Sturmian bounds for H₅⁴⁺ as a piece of the body-centred cubic lattice

Nuclei 1–5, each of charge 1, are fixed at (0,0,0), (0,0,2), (1,1,1), (2,2,2) and (3,3,3), in units of 1/√3. An electron in ℝ³, at distances r₁, …, r₅ from them, has H = −½Δ − 1/r₁ − … − 1/r₅ in atomic units. We enclose its ground energy E.

Bounds are rounded outwards (lower ones down, upper ones up), and the ratios Mv/v up for E's lower bound and down for its upper one. Gaps and percentages of −E come from the printed bounds.

The point group is Cs, and no two sites are equivalent. The table gives the distances Rᵢⱼ, the potential of the other charges Zⱼ, and ⟨H⟩ (rounded up) in each nucleus's own 1s orbital. Distances, overlaps and matrices are shown rounded, but used unrounded.
site | to 1 | to 2 | to 3 | to 4 | to 5 | Σ Zⱼ/Rᵢⱼ | 1s energy
1 | 0 | 1.15 | 1 | 2 | 3 | 2.70 | −2.71
2 | 1.15 | 0 | 1 | 1.63 | 2.52 | 2.88 | −2.84
3 | 1 | 1 | 0 | 1 | 2 | 3.50 | −3.16
4 | 2 | 1.63 | 1 | 0 | 1 | 3.11 | −2.98
5 | 3 | 2.52 | 2 | 1 | 0 | 2.23 | −2.42
Site 3 gives E ≤ −3.16, and merging all 5 units of charge gives E ≥ −12.5.

In the inner product of −½Δ + k²/2, k/rᵢ = Σₙ Pᵢₙ/n, where Pᵢₙ projects on the n² Sturmians of shell n about site i (hydrogen orbitals, all with exponent k). So H ≥ −k²/2 exactly when K = Σ ZᵢPᵢₙ/n is at most k (Birman–Schwinger). Past shell N, replacing 1/n by 1/(N+1) raises K and gives a lower bound on E, while replacing it by 0 gives an upper bound. As Σₙ Pᵢₙ = 1, either leaves a finite matrix.

For N = 1, K ≤ 2.5 + ½Σ ZᵢPᵢ₁, and that sum's nonzero eigenvalues are those of Mᵢⱼ = S(Rᵢⱼ)Zⱼ, with the overlap S(R) = (1+kR)e^(−kR). For a positive v, the top one lies between the least and greatest (Mv)ᵢ/vᵢ (Collatz–Wielandt). At k = 3.2, S(1) = 0.171, S(1.15) = 0.117, S(1.63) = 0.033, S(2) = 0.012, S(2.52) = 0.0029 and S(3) = 0.00072. Here are M and a v:
M | 1 | 2 | 3 | 4 | 5 | v | Mv/v
1 | 1 | 0.117 | 0.171 | 0.012 | 0.001 | 3 | 1.358
2 | 0.117 | 1 | 0.171 | 0.033 | 0.003 | 3 | 1.381
3 | 0.171 | 0.171 | 1 | 0.171 | 0.012 | 4 | 1.392
4 | 0.012 | 0.033 | 0.171 | 1 | 0.171 | 3 | 1.389
5 | 0.001 | 0.003 | 0.012 | 0.171 | 1 | 2 | 1.287
So K ≤ 2.5 + 1.392/2 ≤ 3.2, and E ≥ −5.12.
For the upper bound, K ≥ Σ ZᵢPᵢ₁. At k = 1.95, S(1) = 0.420, S(1.15) = 0.342, S(1.63) = 0.173, S(2) = 0.099, S(2.52) = 0.044 and S(3) = 0.020. Here are M and a v:
M | 1 | 2 | 3 | 4 | 5 | v | Mv/v
1 | 1 | 0.342 | 0.420 | 0.099 | 0.020 | 3 | 2.007
2 | 0.342 | 1 | 0.420 | 0.173 | 0.044 | 3 | 2.089
3 | 0.420 | 0.420 | 1 | 0.420 | 0.099 | 4 | 1.969
4 | 0.099 | 0.173 | 0.420 | 1 | 0.420 | 3 | 1.971
5 | 0.020 | 0.044 | 0.099 | 0.420 | 1 | 1 | 2.846
So K reaches 1.969 ≥ 1.95, and E ≤ −1.90125.

More shells, with k tuned, give these bounds in interval arithmetic. Only functions invariant under Cs are needed, as the ground state is positive.
N | functions | tail 5/(N+1) | lower | upper | gap/(−E) | time
1 | 5 | 5/2 | −5.09 | −1.99 | 83% | 40 ms
2 | 20 | 5/3 | −4.02 | −2.92 | 29% | 30 ms
3 | 50 | 5/4 | −3.83 | −3.43 | 11% | 30 ms
4 | 100 | 1 | −3.77 | −3.62 | 4.0% | 50 ms
6 | 280 | 5/7 | −3.746 | −3.715 | 0.83% | 0.1 s
8 | 600 | 5/9 | −3.742 | −3.729 | 0.35% | 0.4 s
12 | 1820 | 5/13 | −3.7386 | −3.7349 | 0.099% | 3.3 s
From N = 8 to 12 the gap falls like N^−3.1. The upper bound passes site 3's −3.16 by N = 3. An uncertified Ritz calculation in 251 Gaussians gives −3.7371.

A cut only misprices the weight beyond it. Here, uncertified, are the N = 12 trial state's weights ⟨Pᵢₙ⟩ in percent, the Gaussians' ⟨1/rᵢ⟩ = −∂E/∂Zᵢ, and the same derivative of the N = 2 lower bound.
site | n=1 | 2 | 3 | 4 | 5 | 6 | n>6 | ⟨1/rᵢ⟩ | at N=2
1 | 19.8 | 37.1 | 29.1 | 8.6 | 2.5 | 1.1 | 1.8 | 0.936 | 1.16
2 | 27.9 | 41.5 | 22.8 | 4.3 | 1.7 | 0.6 | 1.2 | 1.06 | 1.25
3 | 58.7 | 32.8 | 6.4 | 0.9 | 0.5 | 0.2 | 0.5 | 1.42 | 1.59
4 | 27.8 | 33.6 | 26.8 | 7.7 | 2.1 | 0.8 | 1.2 | 1.03 | 1.11
5 | 3.5 | 12.7 | 26.0 | 28.0 | 16.5 | 6.1 | 7.2 | 0.561 | 0.774
So ⟨−½Δ⟩ ≈ −3.737 + 0.936 + 1.06 + 1.42 + 1.03 + 0.561 ≈ 1.3. Cutting only some sites from 8 shells to 2 drops the lower bound from −3.742 to −3.894 for {5} (4.1% of −E), −3.778 for {1} (0.96%), −3.770 for {4} (0.75%), −3.763 for {2} (0.56%) and −3.749 for {3} (0.19%).

Taking one nucleus away, with the others fixed, releases its repulsion less the rise in E:
removed | N | new E | repulsion lost | net energy released
1 | 10 | [−2.9628, −2.9583] | [2.6993, 2.6994] | [1.9190, 1.9273]
2 | 16 | [−2.8518, −2.8501] | [2.8757, 2.8758] | [1.9872, 1.9927]
3 | 10 | [−2.5519, −2.5464] | 3.5 | [2.3078, 2.3170]
4 | 10 | [−2.8950, −2.8891] | [3.1123, 3.1124] | [2.2628, 2.2725]
5 | 10 | [−3.2298, −3.2262] | [2.2306, 2.2307] | [1.7182, 1.7256]
Losing nucleus 3 provably releases most among these.